Contact forces on a line: energy bounds for AAABC with masses 1 : 2 : 3

Particles on a continuous line, at zero total momentum, have H = Σpᵢ²/2mᵢ − Σgᵢⱼ δ(xᵢ − xⱼ), with ħ = 1, masses m_A = 1, m_B = 2 and m_C = 3, and couplings g_AA = 3, g_AB = 3, g_AC = 3 and g_BC = 4. Like particles are bosons. Bound the bottom E of the spectrum of AAABC, and test its stability.

Bounds given as decimals are rounded outwards (lower ones down, upper ones up), and decimal values of ε down. Percentages come from the printed numbers.

Pairs. If the kinetic energy is shared out as Σaᵢⱼpᵢⱼ², with pᵢⱼ conjugate to xᵢ − xⱼ, each attractive pair contributes at least −g²/4a. With μ the reduced mass, the naive a = 1/(8μ) drops the pairs' overall motion, and Hall and Post's a = (mᵢ + mⱼ)/(2μΣm) does not. Their optimized version also mixes spectators' momenta into each pᵢⱼ (particles are numbered alphabetically). Percentages are gaps to the best upper bound, relative to its size.
The attractive pairs AA, AB, AC and BC get a = (1/4, 3/16, 1/6, 5/48) and E ≥ 3 × (−9) + 3 × (−12) + 3 × (−27/2) − 192/5 = −1419/10 (108%), or a = (1/4, 9/32, 1/3, 25/96) and E ≥ 3 × (−9) + 3 × (−8) + 3 × (−27/4) − 384/25 ≥ −86.61 (27%). With p₁₂ = (p₁ − p₂)/2, p₁₄ = (p₁ − p₄)/2 − (2/13)(p₂ + p₃) − (5/26)p₅, p₁₅ = (p₁ − p₅)/2 − (5/24)(p₂ + p₃) − (1/4)p₄ and p₄₅ = (p₄ − p₅)/2 − (1/14)(p₁ + p₂ + p₃), the shares can be a = (0.33015, 0.27199, 0.27127, 0.28855), rounded down, and E ≥ −84.01 (23%).

Orderings. Cut space into the orderings of the particles, and split each contact's g into shares y and y′ for the two orderings that meet there. In one ordering, give the particles numbers u that step up by y from left to right. Completing the squares |∂ᵢΨ + 2mᵢuᵢΨ|², with Σmu shifted to 0, absorbs those shares and leaves the energy ε = −2[Σmu² − (Σmu)²/Σm], so E ≥ min ε. One choice is y = g/2. Another is Barta's, 2mᵢuᵢ = −∂ᵢ ln ψ for ψ = exp(−Σκᵢⱼ|xᵢ − xⱼ|) with κ = μg, and then ε is ψ's local energy. Mirror images are counted together.
Here κ = 3/2 (AA), 2 (AB), 9/4 (AC) and 24/5 (BC).
ordering | ε for y = g/2 | 2mu from ψ | its ε
AAABC | −339/4 | −29/4, −17/4, −5/4, 6/5, 231/20 | −939/16
AAACB | −291/4 | −29/4, −17/4, −5/4, 39/20, 54/5 | −5271/80
AABAC | −72 | −29/4, −17/4, −14/5, 11/4, 231/20 | −5063/80
AABCA | −259/4 | −29/4, −17/4, −14/5, 141/20, 29/4 | −5747/80
AACAB | −243/4 | −29/4, −17/4, −51/20, 13/4, 54/5 | −5667/80
AACBA | −243/4 | −29/4, −17/4, −51/20, 34/5, 29/4 | −5939/80
ABAAC | −1287/16 | −29/4, −34/5, −1/4, 11/4, 231/20 | −5111/80
ABACA | −927/16 | −29/4, −34/5, −1/4, 141/20, 29/4 | −1159/16
ACAAB | −72 | −29/4, −141/20, 1/4, 13/4, 54/5 | −5523/80
BAAAC | −387/4 | −54/5, −13/4, −1/4, 11/4, 231/20 | −4839/80
Halving is limited by BAAAC, where u = (0, 3/2, 3, 9/2, 6) and E ≥ −2[279/2 − 27²/8] = −387/4 (42%). Barta's choice is limited by AACBA, and gives E ≥ −5939/80 (8.9%).

Best shares. Maximizing min ε, with y + y′ ≥ g at each contact, is a convex problem, whose solution is rounded here. The last column compares its multipliers with the orderings' probabilities in the best one-term trial state shown below, each rounded so that they add up to 1.
ordering | y | ε | probability
AAABC | 1.5, 1.5, 1.129, 1.797 | −68.29 | 0.087 / 0.100
AAACB | 1.5, 1.5, 1.184, 2.203 | −68.32 | 0.103 / 0.107
AABAC | 1.5, 1.512, 1.871, 0.92 | −68.28 | 0.081 / 0.090
AABCA | 1.5, 1.424, 1.932, 2.08 | −68.30 | 0.152 / 0.143
AACAB | 1.5, 1.689, 1.816, 1.268 | −68.28 | 0.101 / 0.098
AACBA | 1.5, 1.627, 2.068, 1.732 | −68.31 | 0.160 / 0.145
ABAAC | 1.867, 1.488, 1.5, 0.871 | −68.30 | 0.068 / 0.073
ABACA | 1.8, 1.576, 1.373, 2.129 | −68.27 | 0.125 / 0.117
ACAAB | 2.181, 1.311, 1.5, 1.2 | −68.30 | 0.080 / 0.078
BAAAC | 1.133, 1.5, 1.5, 0.819 | −68.29 | 0.043 / 0.049
So E ≥ −68.32, and with six decimals in y, E ≥ −68.290 (0.14%, 0.1 s).

Upper bounds. The state exp(−Σ c × gap between neighbours) is continuous if each rate c depends only on the two groups that the gap separates, and an ordering then has weight Π1/c, as does its mirror image.
Barta's ψ has c = 29/4 (A|AABC), 54/5 (B|AAAC), 231/20 (C|AAAB), 23/2 (AA|ABC), 281/20 (AB|AAC), 143/10 (AC|AAB) and 51/4 (BC|AAA), and the weighted mean of its ε gives E ≤ −68.07. A sum of six such terms gives −68.195 (3.6 s).

Result. The same method bounds the fragments, whose energies are the break-up thresholds. For the whole cluster, −68.290 ≤ E ≤ −68.195. The thresholds obey E(AABC) ≥ −39.189, E(AAAC) ≥ −28.158, E(AAAB) ≥ −26.246 and E(ABC) + E(AA) ≥ −22.616, and the rest are no lower than the last, so AAABC is stable by at least 29.